Boundary terms in a cluster bound for the Hubbard model on a chain with four-rings, pentagons and four sites per cell at n = 1

Spin-½ electrons move on an infinite one-dimensional lattice with sites A, B, C and D in each cell. Each cell's bonds, with the far end's cell offset in brackets, are of four types:
  α: A–D
  β: B–C
  γ: C–D, A–B(1)
  δ: B–B(1), C–C(1)
Coordination numbers are 2 for A and D, and 4 for B and C.

  H = −Σ_bonds t T_ij + Σ_sites U d_i,

with T_ij = Σ_σ (c†_iσ c_jσ + h.c.), n_i = n_i↑ + n_i↓ and d_i = n_i↑ n_i↓. Here t = 1 and U = 8. There is n = 1 electron per site, and e is the ground-state energy per site.

Take the cluster A0 C0 D0 B1 C1 D1, with sites numbered 1 to 6 in that order. Sites are named by position, so B1 is site B of cell 1. Which equalities between the means of equivalent operators raise its lower bound on e most, starting from equal weights?

Bounds are rounded outwards (lower ones down, upper ones up). Gaps and percentages come from the printed numbers.

Averaging a ground state over the lattice's symmetries keeps its energy and gives equivalent terms equal means. The equivalent sites are A ~ D and B ~ C. So if a cluster operator h has the same total coefficient, for each type of term, as one cell of H − μ Σ n_i, then 4e − 4μ = ⟨h⟩, which is at least the lowest level λ of h over all sectors of particle number and Sᶻ. Each bound has its own best μ, and a cluster's means refer to a mixture of the lowest states of h with the right density. The cluster has the bonds α 13, β 45, γ 14 23 56, δ 25. Equal weights give
  h = −(T_13 + T_45) − (2/3)(T_14 + T_23 + T_56) − 2 T_25 + (16/3)(d_1 + d_2 + d_3 + d_4 + d_5 + d_6) − μ[(2/3)(n_1 + n_2 + n_3 + n_4 + n_5 + n_6)],
and e ≥ −0.8215 at μ ≈ 2.70. The largest sector has 400 states. Some of the means that should agree are (uncertified)
  d_1 0.061, d_3 0.055, d_6 0.008;
  d_2 0.115, d_4 0.027, d_5 0.126;
  T_14 0.393, T_23 0.234, T_56 0.282.

Upper bounds come from trial states. Uncorrelated sites, filled at random so as to minimize just the on-site terms, have energy 0. A Hartree–Fock state in a doubled cell (local spins up to 0.47, hardly any net spin) gives e ≤ −0.3252. Matrix-product states of bond dimension 16, 40 and 100 give e ≤ −0.3705, −0.3913 and −0.4033. A gap is the distance from a lower bound to −0.4033, relative to the energy 0.4033 gained over the uncorrelated sites.

If operators F and G are equivalent in the lattice, a multiple of F − G may be added to h, and the best one forces ⟨F⟩ = ⟨G⟩. We write S_i for the spin at i, X_ij = Σ_σ (c†_iσ c_jσ + h.c.) n_i,−σ, Y_ij = Σ_σ (c†_iσ c_jσ + h.c.)(n_i,−σ − n_j,−σ)² and S_ij = ½ c†_i σ c_j + h.c. (σ being the Pauli matrices). For the five types of operator whose means disagree most, among simple ones on up to three orbitals, imposing just the most violated relation gives
  n_5 S_4·S_6 − n_4 S_1·S_5, with mean 0.231: e ≥ −0.8198;
  n_1 S_4·S_6 − n_6 S_1·S_5, with mean 0.230: e ≥ −0.8198;
  S_4·S_6 − S_1·S_5, with mean 0.229: e ≥ −0.8198;
  Y_14 − Y_23, with mean 0.191: e ≥ −0.8182;
  n_2 T_14 − n_4 T_23, with mean 0.172: e ≥ −0.8194.
Each step below makes such trials and keeps the best, reoptimizing all coefficients. An arrow is a translation, and ~ another symmetry.
step | F | G | their sites | ⟨F⟩, ⟨G⟩ before | both after | lower bound | its rise as a share of the starting gap
1 | Y_14 | Y_23 | A0 B1 ~ C0 D0 | 0.345, 0.154 | 0.208 | −0.8182 | 0.8%
2 | T_46 | T_15 | B1 D1 ~ A0 C1 | −0.005, −0.166 | −0.079 | −0.8118 | 1.5%
3 | n_1 d_5 | n_6 d_4 | A0 C1 ~ D1 B1 | 0.124, 0.021 | 0.071 | −0.7752 | 8.8%
4 | n_4 | n_5 | B1 ~ C1 | 1.052, 0.919 | 0.988 | −0.7337 | 10%
5 | X_42 | X_24 | B1 C0 ~ C0 B1 | 0.163, 0.019 | 0.077 | −0.7175 | 3.9%
6 | n_6 T_14 | n_1 T_56 | D1 A0 B1 ~ A0 C1 D1 | 0.355, 0.261 | 0.317 | −0.7163 | 0.3%
7 | n_1 S_4·S_6 | n_6 S_1·S_5 | A0 B1 D1 ~ D1 A0 C1 | 0.136, −0.050 | −0.042 | −0.7148 | 0.4%
8 | n_4 n_6 | n_1 n_5 | B1 D1 ~ A0 C1 | 1.034, 0.961 | 1.000 | −0.7055 | 2.2%
9 | d_1 | d_6 | A0 ~ D1 | 0.068, 0.018 | 0.047 | −0.6789 | 6.4%
10 | S_4·S_15 | S_5·S_46 | B1 A0 C1 ~ C1 B1 D1 | −0.037, −0.093 | −0.049 | −0.6772 | 0.4%
11 | X_46 | X_51 | B1 D1 ~ C1 A0 | 0.039, −0.048 | −0.028 | −0.6754 | 0.4%
12 | S_3·S_12 | S_1·S_34 | D0 A0 C0 ~ A0 D0 B1 | −0.050, −0.115 | −0.069 | −0.6741 | 0.3%
13 | n_1 n_2 | n_3 n_4 | A0 C0 ~ D0 B1 | 1.015, 0.979 | 0.997 | −0.6734 | 0.2%
14 | X_64 | X_15 | D1 B1 ~ A0 C1 | 0.030, −0.034 | −0.033 | −0.6727 | 0.2%
15 | Y_15 | Y_46 | A0 C1 ~ B1 D1 | −0.047, −0.093 | −0.051 | −0.6717 | 0.2%

At step 9 the largest mismatch, 0.065 between X_13 and X_31, would have gained 0.0005, against 0.0266 for the one kept. Steps 1, 2, 3, 5, 6, 7, 8, 10, 11, 12, 13, 14 and 15 bring in operators that h did not contain. Rounded to three decimals, the final certificate, at μ = 3.377, adds to h
  0.134(Y_14 − Y_23) − 0.063(T_46 − T_15) + 4.724(n_1 d_5 − n_6 d_4) − 0.174(n_4 − n_5) + 0.79(X_42 − X_24) + 0.017(n_6 T_14 − n_1 T_56) + 0.043(n_1 S_4·S_6 − n_6 S_1·S_5) + 2.294(n_4 n_6 − n_1 n_5) + 3.22(d_1 − d_6) + 0.316(S_4·S_15 − S_5·S_46) + 0.336(X_46 − X_51) + 0.168(S_3·S_12 − S_1·S_34) + 0.143(n_1 n_2 − n_3 n_4) + 0.202(X_64 − X_15) + 0.164(Y_15 − Y_46).
With 0, 1, 2, … electrons the lowest levels are about 0.00, −4.66, −9.13, −12.40, −14.67, −16.195, −16.195, −16.195, −16.195, −13.45, −9.32, −4.09, 4.98. The proved minimum gives e ≥ [−16.1954 + 3.377 × 4]/4 ≥ −0.6719. A separate certificate, not shown, has less rounded coefficients, and its own minimum over all particle numbers gives −0.6717.

Optimizing the weights of H's terms imposes 10 relations and gives −0.6778. Whole families, with P_ij = c†_i↑ c†_i↓ c_j↓ c_j↑ + h.c. and R_kij = c†_k↑ c†_k↓ (c_i↓ c_j↑ + c_j↓ c_i↑) + h.c., add to that:
family | more relations | lower bound | share of that gap closed
+ X_ij | 12 | −0.6626 | 5.5%
+ S_k·S_ij | 12 | −0.6711 | 2.4%
+ n_k S_i·S_j | 12 | −0.6744 | 1.2%
+ Y_ij | 4 | −0.6744 | 1.2%
+ S_i·S_j | 4 | −0.6751 | 1.0%
+ d_k S_i·S_j | 12 | −0.6751 | 1.0%
+ P_ij | 4 | −0.6762 | 0.6%
+ R_kij | 12 | −0.6763 | 0.5%
+ n_i n_j | 4 | −0.6765 | 0.5%
+ n_k T_ij | 12 | −0.6765 | 0.5%
+ n_k n_i n_j | 4 | −0.6766 | 0.4%
+ d_k T_ij | 12 | −0.6766 | 0.4%
+ n_i d_j | 12 | −0.6767 | 0.4%
+ T_ij | 2 | −0.6772 | 0.2%
+ d_i d_j | 4 | −0.6776 | 0.1%
+ the families on up to two orbitals together | 46 | −0.6521 | 9.4%
+ the families on up to three orbitals together | 122 | −0.6491 | 10%
The first eight families' largest mismatches at the optimized weights are X_42 0.145 against X_24 −0.001; S_4·S_15 −0.031 against S_5·S_46 −0.139; n_5 S_4·S_6 0.180 against n_4 S_1·S_5 −0.065; Y_14 0.276 against Y_56 0.219; S_4·S_6 0.180 against S_1·S_5 −0.060; d_5 S_4·S_6 0.013 against d_4 S_1·S_5 −0.007; P_15 0.0003 against P_46 −0.038; R_456 0.004 against R_514 −0.012.
The last row took 14 s from a warm start, and the 15 chosen relations reach 87% of its gain over their starting point.

The gap 0.2458 of the best bound splits among the terms of H by the difference of their uncertified means:
term | coefficient per site | mean in the bound | in the best trial state | part of the gap
d_i on A and D | 4 | 0.03858 | 0.03594 | −0.0106
d_i on B and C | 4 | 0.08999 | 0.05118 | −0.1552
T_ij on α bonds | −0.25 | 0.88052 | 0.85100 | 0.0074
T_ij on β bonds | −0.25 | 0.51848 | 0.47565 | 0.0107
T_ij on γ bonds | −0.5 | 0.32541 | 0.33463 | −0.0046
T_ij on δ bonds | −0.5 | 1.30182 | 0.50577 | 0.3980
These approximate parts add up to 0.2457.

Result: −0.6491 ≤ e ≤ −0.4033, a gap of 61%. The lower bound comes from adding the families on up to three orbitals together, by a separate certificate that is not shown. The best mean-field energy found, −0.3252, is too high by 0.0781 to 0.3239.